Pairing of 10 active electrons in shells of a spherical metal cluster: quasi-spin bounds

Above seven frozen levels, the model keeps four levels (2d, 1h, 3s, 2f) at ε = 0, 0.5, 0.6, 2.6 (in model units), with room for 5, 11, 1, 7 time-reversed pairs. Of the 10 electrons, one in 2d and one in 1h stay unpaired (seniority 2), and their fixed energy 0.5 is left out. With p_j pairs in level j, and S₊ = Σ S_j₊ creating a pair in any state,
H = p₂ + 1.2 p₃ + 5.2 p₄ − G S₊S₋, G = 0.1.
Bound the lowest energy E in this sector.

Bounds are rounded outwards (lower ones down, upper ones up), and the terms that go into them to the safe side. Gaps come from the printed numbers, unless stated otherwise.

Blocking leaves Ω = 4, 10, 1, 7 places for 4 pairs. The levels are quasi-spins 2, 5, 1/2, 7/2, with S_j₊S_j₋ = p_j(Ω_j − p_j + 1). The Fermi sea p = (4, 0, 0, 0) gives E ≤ 0 − 0.1·(4·1) = −0.4. The total quasi-spin is ≤ 11, so its Casimir gives S₊S₋ ≤ 4·19 = 76 and E ≥ 0 − 0.1·76 = −7.6. The state φ that attains 76 fills each level to 2/11, and has energy (2/11)·47.6 − 7.6 ≤ 1.055.

Schur complement. The state φ draws 4 of 22 places without replacement, so its energy variance is (4·18/21)·[200.72/22 − (47.6/22)²] ≤ 15.2308. Orthogonal to φ the quasi-spin is ≤ 10, so S₊S₋ ≤ 3·18 and H ≥ 0 − 0.1·54 = −5.4. With φ's energy rounded down, the lower root of (1.0545 − E)(−5.4 − E) = 15.2308 gives E ≥ −7.237.

Two-level pieces. Write H as a sum of three pieces, each with one step of the spectrum and a share of G, so that E is at least the sum of their minima. With q pairs above level k, a piece is tridiagonal in q, for two quasi-spins that Perron–Frobenius makes maximal.
k | piece | quasi-spins | q | lowest ≥
1 | 1 q − 0.047 S₊S₋ | 2, 9 | 0 to 4 | −1.0120
2 | 0.2 q − 0.004 S₊S₋ | 7, 4 | 0 to 4 | −0.2031
3 | 4 q − 0.049 S₊S₋ | 15/2, 7/2 | 0 to 4 | −2.5460
Piece 1 has diagonal (−0.188, −0.128, 0.12, 0.556, 1.18) and off-diagonal −0.047·(√72, √204, √288, √240). Shifted by 1.0120, its pivots are 0.824, 0.691, 0.480, 0.242, 0.0025 > 0.
Piece 2 has diagonal (−0.176, 0.024, 0.24, 0.472, 0.72) and off-diagonal −0.004·(√352, √504, √468, √280). Shifted by 0.2031, its pivots are 0.0271, 0.0193, 0.0248, 0.373, 0.91 > 0.
Piece 3 has diagonal (−2.352, 1.746, 6.04, 10.53, 15.216) and off-diagonal −0.049·(√336, √468, √420, √240). Shifted by 2.5460, its pivots are 0.194, 0.134, 0.173, 7.25, 18 > 0.
Summing all three, E ≥ −3.762.

Cauchy–Schwarz. With weights w = 0.316, 0.507, 0.056, 0.121 of sum 1, S₊S₋ ≤ Σ S_j₊S_j₋/w_j, so H ≥ Σ f_j(p_j) with convex f_j:
f₁ = −(0.1/0.316) p(5 − p), increments −1.266, −0.633, 0, 0.633
f₂ = p − (0.1/0.507) p(11 − p), increments −0.972, −0.578, −0.183, 0.211, …, 2.578
f₃ = 1.2 p − (0.1/0.056) p(2 − p), increments −0.586
f₄ = 5.2 p − (0.1/0.121) p(8 − p), increments −0.585, 1.068, 2.721, 4.374, 6.026, 7.679, 9.332
The 4 smallest increments end at −0.586 (next: −0.585) and give p = (2, 1, 1, 0), so E ≥ −1.8988 − 0.9724 − 0.5858 + 0 ≥ −3.457.

Barta. No off-diagonal element of H is positive, so E is at least the least local energy Hψ/ψ of any ψ > 0. With the amplitude Π x_j^p_j on each placement of the 4 pairs, Hψ/ψ = Σ 2ε_j p_j − G[4 + (Σ p_j/x_j)(Σ (Ω_j − p_j) x_j)]. For x = 1, 0.5217, 0.4756, 0.1734, the five lowest of the 25 fillings p and the highest are
(4, 0, 0, 0): 0 − 0.1·(4 + 4·6.9064) ≥ −3.163
(0, 3, 1, 0): 4.2 − 0.1·(4 + 7.8531·8.8657) ≥ −3.163
(0, 4, 0, 0): 4 − 0.1·(4 + 7.6673·8.8196) ≥ −3.163
(0, 0, 0, 4): 20.8 − 0.1·(4 + 23.0681·10.2128) ≥ −3.159
(3, 1, 0, 0): 1 − 0.1·(4 + 4.9169·7.3847) ≥ −3.031
(2, 0, 0, 2): 10.4 − 0.1·(4 + 13.5341·8.5596) ≥ −1.585
So E ≥ −3.163.

The projected BCS state (S₁₊ + 0.53 S₂₊ + 0.48 S₃₊ + 0.15 S₄₊)⁴|blocked⟩/4! has a squared norm of about 61.1, the t⁴ coefficient of (1 + t)⁴ (1 + 0.2809 t)¹⁰ (1 + 0.2304 t) (1 + 0.0225 t)⁷. It has ⟨p⟩ ≈ 1.89, 1.84, 0.155, 0.117 and, from unrounded values, Σ 2ε_j⟨p_j⟩ ≤ 2.63767 and ⟨S₊S₋⟩ ≥ 55.5412, so E ≤ 2.63767 − 0.1·55.5412 ≤ −2.9164. Barta's least and greatest local energies Hψ/ψ for a converged ψ > 0 (25 components, 10 ms) give −2.9183 ≤ E ≤ −2.9182, with ⟨p⟩ ≈ 1.89, 1.84, 0.153, 0.121. That upper bound is a gain of 2.5182 on the sea, of which this projected state misses 0.071%.

The column G = 0.1 gives the gap from each lower bound above to −2.9182, as a share of that gain. The other two use their own gains, and retuned, unrounded bounds.
method | G = 0.025 | G = 0.1 | G = 0.4 | time
Casimir | 3677% | 186% | 33% | <1 ms
Schur | 5824% | 172% | 11% | <1 ms
two-level pieces | 98% | 34% | 1.9% | 30 ms
Cauchy–Schwarz | 1.7% | 21% | 15% | 40 ms
Barta | 212% | 9.7% | 0.77% | 30 ms